A particle in a floor plan of ten rectangles

· · · A · ·
· · B C · ·
D E F G H I
· · J · · ·

The columns are 1, 1, 4, 1, 2 and 1 wide, and the rows, from the top, 1, 1, 2 and 4 high. Bound the lowest eigenvalue λ of the continuum −∇² in the lettered region, with ψ = 0 on its walls. Where is the coarse lower bound's slack?

Bounds are rounded outwards (lower ones down, upper ones up). Gaps come from the printed bounds.

Enlarging the region lowers λ, so the enclosing 10×8 box gives λ ≥ π²(1/100 + 1/64) ≥ 0.2529. Rounding it into a disc of the same area 42 also lowers it (Faber–Krahn), so λ ≥ 2.4048²π/42 ≥ 0.4325. Along a wall-to-wall chord of length ℓ, the kinetic energy is at least π²/ℓ² per unit probability. Summed over the axis-parallel chords through a point, 1/ℓ² is 1/100 + 1/49 = 149/4900 in F; 1/49 + 1/25 = 74/1225 in B; 1/100 + 1/16 = 29/400 in G; 1/49 + 1/16 = 65/784 in J; 1/25 + 1/16 = 41/400 in C; 1/100 + 1/4 = 13/50 in D, E, H and I; and no less in A. So λ ≥ 149π²/4900 ≥ 0.3001.

The inscribed 4×7 rectangle BFJ gives λ ≤ 65π²/784 ≤ 0.8183. A better trial state mixes the normalized ground states of three rectangles, each extended by zero: u₁ on BFJ (4×7, level 0.8183), u₂ on BCFG (5×3, level 1.492) and u₃ on DEFGHI (10×2, level 2.567). Where they overlap, (∫uᵢuⱼ, ∫∇uᵢ·∇uⱼ) is (0.462, 0.276) for u₁u₂; (0.385, 0.116) for u₁u₃; (0.679, 0.813) for u₂u₃. These are rounded to the safe side, and ψ = 10u₁ + u₂ + u₃ has ∫ψ² ≥ 120.298 and ∫|∇ψ|² ≤ 95.355, so λ ≤ 0.7927.

Hersch's method gives each shared edge its own number p, and adds p∫ψ² over that edge to the energy on one side and −p∫ψ² on the other, which changes nothing in total. Each rectangle then separates into intervals with these Robin coefficients at their ends (∞ at walls), and λ is at least the lowest rectangle's level. The table gives each interval's two coefficients and its ground state, with rounded constants and coordinates measured within the rectangle, and adds up the exact levels, each rounded down.

rectangle | x ends: ground state | y ends: ground state | level ≥
A | (∞, ∞): sin(πx) | (−3.04, ∞): sinh(3.03(1−y)) | 9.869 − 9.155 = 0.714
B | (∞, 0.45): sin(0.562x) | (−0.87, ∞): sin(0.616(1−y)) | 0.315 + 0.380 = 0.695
C | (−0.45, ∞): sin(1.22(1−x)) | (−1.07, 3.04): sinh(0.889(1−y) + 0.30) | 1.479 − 0.790 = 0.689
D | (∞, −1.53): sinh(1.33x) | (∞, ∞): sin(πy/2) | −1.769 + 2.467 = 0.698
E | (1.53, −1.35): sinh(1.34x + 1.4) | (∞, ∞): sin(πy/2) | −1.790 + 2.467 = 0.677
F | (1.35, 0.89): sin(0.550x + 0.39) | (0.16, 0.87): cos(0.609y − 0.26) | 0.302 + 0.370 = 0.672
G | (−0.89, 1.34): sinh(0.806(1−x) + 0.70) | (∞, 1.07): sin(1.16y) | −0.650 + 1.341 = 0.691
H | (−1.34, 1.53): sinh(1.34(2−x) + 1.4) | (∞, ∞): sin(πy/2) | −1.794 + 2.467 = 0.673
I | (−1.53, ∞): sinh(1.33(1−x)) | (∞, ∞): sin(πy/2) | −1.769 + 2.467 = 0.698
J | (∞, ∞): sin(πx/4) | (∞, −0.16): sin(0.251y) | 0.616 + 0.062 = 0.678

Hence λ ≥ 0.672, set by F. Subdividing tightens this. Each row below uses the optimal p on its grid for the lower bound, and Rayleigh–Ritz with piecewise biquadratic functions for the upper one. Graded parts grow as 1:3:5:… from both ends.

parts per side | numbers p | functions | lower | upper | gap/upper | time
1 | 10 | 21 | 0.677 | 0.735 | 7.9% | 7 ms
2 equal | 60 | 121 | 0.685 | 0.728 | 5.9% | 10 ms
4 equal | 280 | 561 | 0.700 | 0.722 | 3.0% | 30 ms
8 equal | 1200 | 2401 | 0.7097 | 0.7194 | 1.3% | 0.1 s
8 graded | 1200 | 2401 | 0.7142 | 0.7185 | 0.60% | 0.1 s
16 graded | 4960 | 9921 | 0.7170 | 0.7183 | 0.18% | 0.5 s

The certificate's 0.672 closes 84% of the gap between Faber–Krahn's 0.4325 and the upper bound 0.7183.

With undivided rectangles, the best p makes all 10 levels equal, and their Lagrange multipliers act as probabilities. On the best trial state the 10 inequalities have a total slack of 0.7183 − 0.677 ≈ 0.041. The shares, uncertified, are:

rectangle | multiplier | trial probability | slack
F | 48.8% | 47.5% | 72.2%
J | 44.0% | 46.9% | 10.3%
B | 3.5% | 3.4% | 5.1%
G | 2.2% | 1.4% | 7.7%
E | 0.9% | 0.5% | 3.1%
C | 0.3% | 0.2% | 1.0%
the other four together | 0.3% | 0.1% | 0.6%